Uncertainty principles compared for a sextic-plus-octic potential on the half-line

(a) A particle on the half-line x > 0, with ψ(0) = 0, has H = −d²/dx² + V with V = x⁸/2 + x⁶ (ħ²/2m = 1). E₀ is its lowest energy. Find which inequalities for the kinetic energy T bound E₀, and how well.
(b) As in (a), with V = 2x⁸ + x⁶.
(c) As in (a), with V = 4x⁸ + x⁶.

Bounds are rounded outwards (lower ones down, upper ones up). Gaps and percentages come from the rounded numbers as printed.

(a) Writing ψ = xf(x) makes f a radial function in 3 dimensions, with ∇²f = f″ + 2f′/x and weight x².

The radial field x^q has divergence (q + 2)x^(q − 1), so Cauchy–Schwarz gives 4T⟨x^(2q)⟩ ≥ (q + 2)²⟨x^(q − 1)⟩². The power means ⟨x^k⟩^(1/k) grow with k.

Hardy, q = −1. T ≥ (1/4)⟨1/x²⟩, so H ≥ U = x⁸/2 + x⁶ + 1/(4x²), and
  x²(U − 21/32) = x¹⁰/2 + x⁸ − 21x²/32 + 1/4 = (x² − 1/2)²(x⁶/2 + 3x⁴/2 + 11x²/8 + 1) ≥ 0
gives E₀ ≥ 21/32 > 0.65.

Coulomb, q = 0. With s = 1/⟨1/x⟩, T ≥ 1/s², while ⟨x⁸⟩ ≥ s⁸ and ⟨x⁶⟩ ≥ s⁶. So ⟨H⟩ ≥ F = s⁸/2 + s⁶ + 1/s², and
  s²(F − 11/6) = s¹⁰/2 + s⁸ − 11s²/6 + 1 = (s² − 2/3)²(s⁶/2 + 5s⁴/3 + 2s² + 57/32) + (125/864)(s² − 6/5)² ≥ 0
gives E₀ ≥ 11/6 > 1.83.

Heisenberg, q = 1. With s = √⟨x²⟩, T ≥ 9/(4s²), while ⟨x⁸⟩ ≥ s⁸ and ⟨x⁶⟩ ≥ s⁶. So ⟨H⟩ ≥ F = s⁸/2 + s⁶ + 9/(4s²), and
  s²(F − 7/2) = s¹⁰/2 + s⁸ − 7s²/2 + 9/4 = (s² − 5/6)²(s⁶/2 + 11s⁴/6 + 65s²/24 + 81/25) + s⁴/1350 + 83s²/4320 ≥ 0
gives E₀ ≥ 7/2 = 3.5.

Upper bound. The mean energy of any trial state is at least E₀. The state f = e^(−ax²/2) has ⟨xⁿ⁺²⟩/⟨xⁿ⟩ = (n + 3)/(2a), and kinetic energy 3a/2. So ⟨H⟩ = 3a/2 + 945/(32a⁴) + 105/(8a³), which has a minimum near a = 2.73, and a = 3 gives E₀ ≤ 9/2 + 35/96 + 35/72 = 1541/288 < 5.36.

A more flexible state does better. Take f = (1 + 5x²/4)φ with φ = e^(−15x²/8), so that f′/φ = −75x³/16 − 5x/4. Averaging over the normalized φ², ⟨xⁿ⁺²⟩/⟨xⁿ⟩ = 2(n + 3)/15, so ⟨x²⟩ = 2/5, ⟨x⁴⟩ = 4/15, ⟨x⁶⟩ = 56/225, ⟨x⁸⟩ = 112/375, ⟨x¹⁰⟩ = 2464/5625 and ⟨x¹²⟩ = 64064/84375. Then
  norm = ⟨25x⁴/16 + 5x²/2 + 1⟩ = 5/12 + 1 + 1 = 29/12
  kinetic = ⟨5625x⁶/256 + 375x⁴/32 + 25x²/16⟩ = 175/32 + 25/8 + 5/8 = 295/32
  potential = ⟨25x¹²/32 + 45x¹⁰/16 + 3x⁸ + x⁶⟩ = 2002/3375 + 154/125 + 112/125 + 56/225 = 10024/3375
and E₀ ≤ (295/32 + 10024/3375)/(29/12) < 5.05.

So 3.50 ≤ E₀ ≤ 5.05, a gap of 31% of the zero-point energy. Numerically (uncertified) E₀ ≈ 4.962. On the same scale the lower bounds 0.65, 1.83 and 3.50 miss it by 87%, 63% and 29%, and the upper bounds 5.36 and 5.05 by 8.0% and 1.8%.

(b) Hardy, q = −1. T ≥ (1/4)⟨1/x²⟩, so H ≥ U = 2x⁸ + x⁶ + 1/(4x²), and
  x²(U − 2/3) = 2x¹⁰ + x⁸ − 2x²/3 + 1/4 = (x² − 1/2)²(2x⁶ + 3x⁴ + 5x²/2 + 47/96) + (121/96)(x² − 7/22)² ≥ 0
gives E₀ ≥ 2/3 > 0.66.

Coulomb, q = 0. With s = 1/⟨1/x⟩, T ≥ 1/s², while ⟨x⁸⟩ ≥ s⁸ and ⟨x⁶⟩ ≥ s⁶. So ⟨H⟩ ≥ F = 2s⁸ + s⁶ + 1/s², and
  s²(F − 17/8) = 2s¹⁰ + s⁸ − 17s²/8 + 1 = (s² − 3/5)²(2s⁶ + 17s⁴/5 + 725s²/216 + 25/9) + 19s⁶/5400 + 13s⁴/500 ≥ 0
gives E₀ ≥ 17/8 > 2.12.

Heisenberg, q = 1. With s = √⟨x²⟩, T ≥ 9/(4s²), while ⟨x⁸⟩ ≥ s⁸ and ⟨x⁶⟩ ≥ s⁶. So ⟨H⟩ ≥ F = 2s⁸ + s⁶ + 9/(4s²), and
  s²(F − 4) = 2s¹⁰ + s⁸ − 4s² + 9/4 = s²(s² − 3/4)²(2s⁴ + 4s² + 39/8) + (81/16)(s² − 2/3)² + s²/128 ≥ 0
gives E₀ ≥ 4.

Upper bound. The state f = e^(−ax²/2) has ⟨xⁿ⁺²⟩/⟨xⁿ⟩ = (n + 3)/(2a), and kinetic energy 3a/2. So ⟨H⟩ = 3a/2 + 945/(8a⁴) + 105/(8a³), which has a minimum near a = 3.32, and a = 3 gives E₀ ≤ 9/2 + 35/24 + 35/72 = 58/9 < 6.45.

A more flexible state does better. Take f = (1 + 3x²/2)φ with φ = e^(−9x²/4), so that f′/φ = −27x³/4 − 3x/2. Averaging over the normalized φ², ⟨xⁿ⁺²⟩/⟨xⁿ⟩ = (n + 3)/9, so ⟨x²⟩ = 1/3, ⟨x⁴⟩ = 5/27, ⟨x⁶⟩ = 35/243, ⟨x⁸⟩ = 35/243, ⟨x¹⁰⟩ = 385/2187 and ⟨x¹²⟩ = 5005/19683. Then
  norm = ⟨9x⁴/4 + 3x² + 1⟩ = 5/12 + 1 + 1 = 29/12
  kinetic = ⟨729x⁶/16 + 81x⁴/4 + 9x²/4⟩ = 105/16 + 15/4 + 3/4 = 177/16
  potential = ⟨9x¹²/2 + 33x¹⁰/4 + 5x⁸ + x⁶⟩ = 5005/4374 + 4235/2916 + 175/243 + 35/243 = 30275/8748
and E₀ ≤ (177/16 + 30275/8748)/(29/12) < 6.01.

So 4.00 ≤ E₀ ≤ 6.01, a gap of 34% of the zero-point energy. Numerically (uncertified) E₀ ≈ 5.877. On the same scale the lower bounds 0.66, 2.12 and 4.00 miss it by 89%, 64% and 32%, and the upper bounds 6.45 and 6.01 by 9.7% and 2.3%.

(c) Hardy, q = −1. T ≥ (1/4)⟨1/x²⟩, so H ≥ U = 4x⁸ + x⁶ + 1/(4x²), and
  x²(U − 3/4) = 4x¹⁰ + x⁸ − 3x²/4 + 1/4 = (x² − 2/5)²(4x⁶ + 21x⁴/5 + 68x²/25 + 188/125) + 9x²/500 + 117/12500 ≥ 0
gives E₀ ≥ 3/4 = 0.75.

Coulomb, q = 0. With s = 1/⟨1/x⟩, T ≥ 1/s², while ⟨x⁸⟩ ≥ s⁸ and ⟨x⁶⟩ ≥ s⁶. So ⟨H⟩ ≥ F = 4s⁸ + s⁶ + 1/s², and
  s²(F − 37/16) = 4s¹⁰ + s⁸ − 37s²/16 + 1 = (s² − 1/2)²(4s⁶ + 5s⁴ + 4s² + 7/32) + (81/32)(s² − 11/18)² ≥ 0
gives E₀ ≥ 37/16 > 2.31.

Heisenberg, q = 1. With s = √⟨x²⟩, T ≥ 9/(4s²), while ⟨x⁸⟩ ≥ s⁸ and ⟨x⁶⟩ ≥ s⁶. So ⟨H⟩ ≥ F = 4s⁸ + s⁶ + 9/(4s²), and
  s²(F − 22/5) = 4s¹⁰ + s⁸ − 22s²/5 + 9/4 = s²(s² − 2/3)²(4s⁴ + 19s²/3 + 20/3) + (164/27)(s² − 497/820)² + 1033/55350 ≥ 0
gives E₀ ≥ 22/5 = 4.4.

Upper bound. The state f = e^(−ax²/2) has ⟨xⁿ⁺²⟩/⟨xⁿ⟩ = (n + 3)/(2a), and kinetic energy 3a/2. So ⟨H⟩ = 3a/2 + 945/(4a⁴) + 105/(8a³), which has a minimum near a = 3.74, and a = 4 gives E₀ ≤ 6 + 945/1024 + 105/512 = 7299/1024 < 7.13.

So 4.40 ≤ E₀ ≤ 7.13, a gap of 42% of the zero-point energy. Numerically (uncertified) E₀ ≈ 6.559. On the same scale the lower bounds 0.75, 2.31 and 4.40 miss it by 89%, 65% and 33%, and the upper by 8.7%.